Casimir inequalities for the spin-½ Heisenberg strip of corner-sharing triangles with pendant spins

Each cell n ∈ ℤ has spins aₙ, bₙ and cₙ of length ½ (ħ = 1), and

H = Σₙ [−2 (aₙ·bₙ + bₙ·aₙ₊₁) + 3 (aₙ·aₙ₊₁ + bₙ·cₙ)].

Bound the ground-state energy per cell, e, in exact rationals by adding angular momenta.

Bounds and percentage ranges are rounded outwards (lower ends down, upper ends up). The gap and percentages come from the printed bounds.

Averaged over n, let x = ⟨aₙ·bₙ + bₙ·aₙ₊₁⟩/2, y = ⟨aₙ·aₙ₊₁⟩ and z = ⟨bₙ·cₙ⟩, so that e = −4x + 3y + 3z. A block here is two groups of spins, with one coupling inside each and one between them. The pairs in a group of total length A add up to [A(A + 1) − Σs(s + 1)]/2, and groups of lengths A ≥ B have a scalar product in [−B(A + 1), AB]. A block's lowest level, averaged over its images under the lattice's symmetries, is a linear inequality on the means, and a linear program combines these.

Single bonds give x ≤ 1/4, y ≥ −3/4 and z ≥ −3/4, so e ≥ −1 − 9/4 − 9/4 = −11/2 = −5.5.

Blocks of three spins:
- With a₁ + a₂ of length 0 or 1, −2 b₁·(a₁ + a₂) + a₁·a₂ is at least 0 − 3/4 = −3/4 or −1 + 1/4 = −3/4, so −4x + y ≥ −3/4 (the last optimum had −7/4).
- a₂·(a₁ + a₃) ≥ −½×(1 + 1), so y ≥ −1/2 (was −3/4).
Then e = (−4x + y) + 2y + 3z ≥ −3/4 − 1 − 9/4 = −4. An optimal point is x = 1/16, y = −1/2, z = −3/4. Such blocks of four, five or six gain nothing in x, y and z alone.

All two-group blocks of up to six among seven consecutive spins (ordered a₁, b₁, c₁, a₂, …), with 13 unknowns, stay at −4.

From above, take products of blocks in which two groups at full length are coupled to their least total spin. The projection theorem gives the moments, and a bond between blocks has their product. Periods of 1, 2 and 3 cells were searched.
- Single spins, repeated every two cells: point a₁, c₁, b₂ up and b₁, a₂, c₂ down. Then x = (−2×1/4 + 2×1/4)/4 = 0, y = −1/4 and z = −1/4, so e ≤ −3/2 = −1.5.
- Pairs, repeated every two cells: couple a₁ with a₂ to a singlet, so that ⟨a₁·a₂⟩ = −3/4; likewise b₁ with c₁; likewise b₂ with c₂. Then x = 0, y = (−3/4 + 0)/2 = −3/8 and z = −3/4, so e ≤ −27/8 = −3.375.
- Up to five spins: nothing lower was found.

Numerically, locally translation-invariant density matrices on 11 spins certify e ≥ −3.801 (1 s for the best cluster tried), and a matrix-product state of bond dimension 32 certifies e ≤ −3.655 (1 s). The gap between the rational bounds −4 and −27/8 is 0.625, about 17% of |e| ≈ 3.655. By the numerical bounds, the rational lower bound's own error is 31 to 56% of that gap.

The matrix-product state has x = 0.0355, y = −0.4309 and z = −0.7402 (uncertified). Its excess over −4, which includes its own error, is the sum of each inequality's slack times its multiplier:

inequality | slack | multiplier | product
−4x + y ≥ −3/4 | 0.1771 | 1 | 0.1771
y ≥ −1/2 | 0.0691 | 2 | 0.1382
z ≥ −3/4 | 0.0098 | 3 | 0.0294

These products, from the rounded means, add up to 0.3447.

With coupling J on the y and z bonds, e = −4x + Jy + Jz. The inequalities above give:

J | optimal x, y, z | e ≥
0 to 1 | 1/4, 1/4, −3/4 | −1 − (1/2)J
1 to 8 | 1/16, −1/2, −3/4 | −1/4 − (5/4)J